One electron on the bare nuclei of C₂H₃NO (SMILES CN=C=O)

The 7 nuclei of C₂H₃NO are fixed by this idealized Z-matrix, in bohr and degrees:
C1
N2 C1 2.75
C3 N2 2.2 C1 114
O4 C3 2.2 N2 180
H5 C1 2.05 N2 112 C3 60
H6 C1 2.05 N2 112 C3 −60
H7 C1 2.05 N2 109 C3 180
One nonrelativistic electron in ℝ³ has H = −½Δ − Σ Zᵢ/rᵢ in atomic units. We enclose the deepest levels of this ion, C₂H₃NO²⁹⁺.

Bounds are rounded outwards (lower ones down, upper ones up). Percentages come from the printed numbers.

Near a nucleus Z, the other 6 attract by Φ + U₁ + U₂ + …, where the multipole Uₗ has the angular mean square (Mₗrˡ)²/(2l+1), so M₁ is the field. Its 1s level should be near e = −Z²/2 − Φ. Distances are shown rounded, but all sums use them unrounded.
C1: Φ = 7/2.75 + 6/4.16 + 8/6.06 + 3×1/2.05 ≈ 6.770, so e ≈ −24.770. The fields, 0.93 from N2, 0.35 from C3, 0.24 from H5, 0.24 from H6 and 2 more, combine to M₁ = 1.18; M₂ = 0.310 and M₃ = 0.229.
N2: Φ = 6/2.75 + 6/2.2 + 8/4.4 + 2×1/3.999 + 1/3.93 ≈ 7.482, so e ≈ −31.982. The fields, 1.2 from C3, 0.79 from C1, 0.41 from O4, 0.065 from H7 and 2 more, combine to M₁ = 1.53; M₂ = 0.656 and M₃ = 0.340.
C3: Φ = 6/4.16 + 7/2.2 + 8/2.2 + 2×1/4.83 + 1/5.85 ≈ 8.845, so e ≈ −26.845. The fields, 1.7 from O4, 1.4 from N2, 0.35 from C1, 0.043 from H5 and 2 more, combine to M₁ = 0.320; M₂ = 1.45 and M₃ = 0.048.
O4: Φ = 6/6.06 + 7/4.4 + 6/2.2 + 2×1/6.35 + 1/7.91 ≈ 5.749, so e ≈ −37.749. The fields, 1.2 from C3, 0.36 from N2, 0.16 from C1, 0.025 from H5 and 2 more, combine to M₁ = 1.81; M₂ = 0.671 and M₃ = 0.277.

Cutting space into disjoint balls and their exterior, with Neumann conditions, lowers every level. For a nucleus alone in a ball of radius d, the slopes of hydrogen's regular s and p solutions at Zd give floors, in units of Z²: O (d = 1) has its first two levels above −0.501×64 and −0.159×64; N (d = 0.8) has its first two levels above −0.503×49 and −0.181×49; C (d = 0.8) has its first two levels above −0.509×36 and −0.193×36; H (d = 0.6) has no level under −2.557. In C3's ball the others attract by at most Σ Z/(distance − 0.8) ≈ 6/3.36 + 7/1.4 + 8/1.4 + 2×1/4.03 + 1/5.05, which rounds up to 13.2. The exterior's potential is harmonic, so it is lowest on some ball's surface. For each ball, here are that attraction, the floors under its first two levels, and the floor under the potential on its surface.
ball | others | first | second | surface
C1 | 9.3 | −27.7 | −16.3 | −16.8
N2 | 10.6 | −35.3 | −19.5 | −19.4
C3 | 13.2 | −31.6 | −20.2 | −20.7
O4 | 8.8 | −40.9 | −19.0 | −16.8
H5 (the worst H) | 9.8 | −12.4 | – | −11.5
So at most 4 levels lie under ρ = −20.7, set by C3's surface, and the ground energy is at least −40.9, against −450 for the united atom.

With that count, Temple's lower bound lies about σ²/(−20.7 − e) under the energy of a trial function with variance σ². A plain 1s has σ² ≈ M₁²/Z² + 9M₂²/2Z⁴ + 45M₃²/Z⁶. The factor 1 + Σ Uₗ(1/(lZ²) + r/((l+1)Z)), over l ≤ L, cancels those multipoles and gains about 9M₁²/4Z⁴ + 15M₂²/2Z⁶ + 525M₃²/8Z⁸.
C1: σ² ≈ 1.18²/36 + 0.310²/288 + 0.229²/1037 ≈ 0.039, and with every remainder bounded it is at most 0.040, costing 0.040/4.07 = 0.0098. Polarizing gains 0.0024 + 1.5×10⁻⁵ + 2.0×10⁻⁶, and leaves σ² ≤ 0.00066, 0.00015, 7.3×10⁻⁵ for L = 1, 2, 3.
N2: σ² ≈ 1.53²/49 + 0.656²/534 + 0.340²/2614 ≈ 0.049, and with every remainder bounded it is at most 0.050, costing 0.050/11.3 = 0.0044. Polarizing gains 0.0022 + 2.7×10⁻⁵ + 1.3×10⁻⁶, and leaves σ² ≤ 0.00100, 0.00011, 4.9×10⁻⁵ for L = 1, 2, 3.
C3: σ² ≈ 0.320²/36 + 1.45²/288 + 0.048²/1037 ≈ 0.010, and with every remainder bounded it is at most 0.011, costing 0.011/6.15 = 0.0018. Polarizing gains 0.00018 + 0.00034 + 9.0×10⁻⁸, and leaves σ² ≤ 0.0078, 0.00015, 0.00015 for L = 1, 2, 3.
O4: σ² ≈ 1.81²/64 + 0.671²/910 + 0.277²/5825 ≈ 0.052, and with every remainder bounded it is at most 0.052, costing 0.052/17.0 = 0.0031. Polarizing gains 0.0018 + 1.3×10⁻⁵ + 3.0×10⁻⁷, and leaves σ² ≤ 0.00069, 4.8×10⁻⁵, 2.9×10⁻⁵ for L = 1, 2, 3.

Lehmann's method treats the 4 functions together: if (H−λ)(H−ρ) is negative on the span of m of them, m levels lie between λ and ρ. Terms between sites are bounded by Cauchy–Schwarz. This and Ritz's upper bounds take 0.4 s of interval arithmetic. The table has each level's enclosure without polarization, its widths before rounding as L grows, and the best enclosure.
level | near | L=0 | widths at L=1, 2, 3 | best | width/Φ
1 | O4 | [−37.7522, −37.7491] | 4×10⁻⁵, 3×10⁻⁶, 1×10⁻⁶ | [−37.750959, −37.750956] | 5×10⁻⁵%
2 | N2 | [−31.9864, −31.9819] | 9×10⁻⁵, 9×10⁻⁶, 4×10⁻⁶ | [−31.984223, −31.984219] | 5×10⁻⁵%
3 | C3 | [−26.8468, −26.8450] | 0.001, 3×10⁻⁵, 3×10⁻⁵ | [−26.84561, −26.84556] | 0.0006%
4 | C1 | [−24.7795, −24.7697] | 0.0002, 3×10⁻⁵, 2×10⁻⁵ | [−24.77225, −24.77222] | 0.0004%

The C levels spread over at least 2.07, from C3 up to C1. To more digits C1's e is in [−24.7697893, −24.7697892], so level 4 lies between 0.00243 and 0.00247 below it. The balls' −40.9 was 8.3% too low.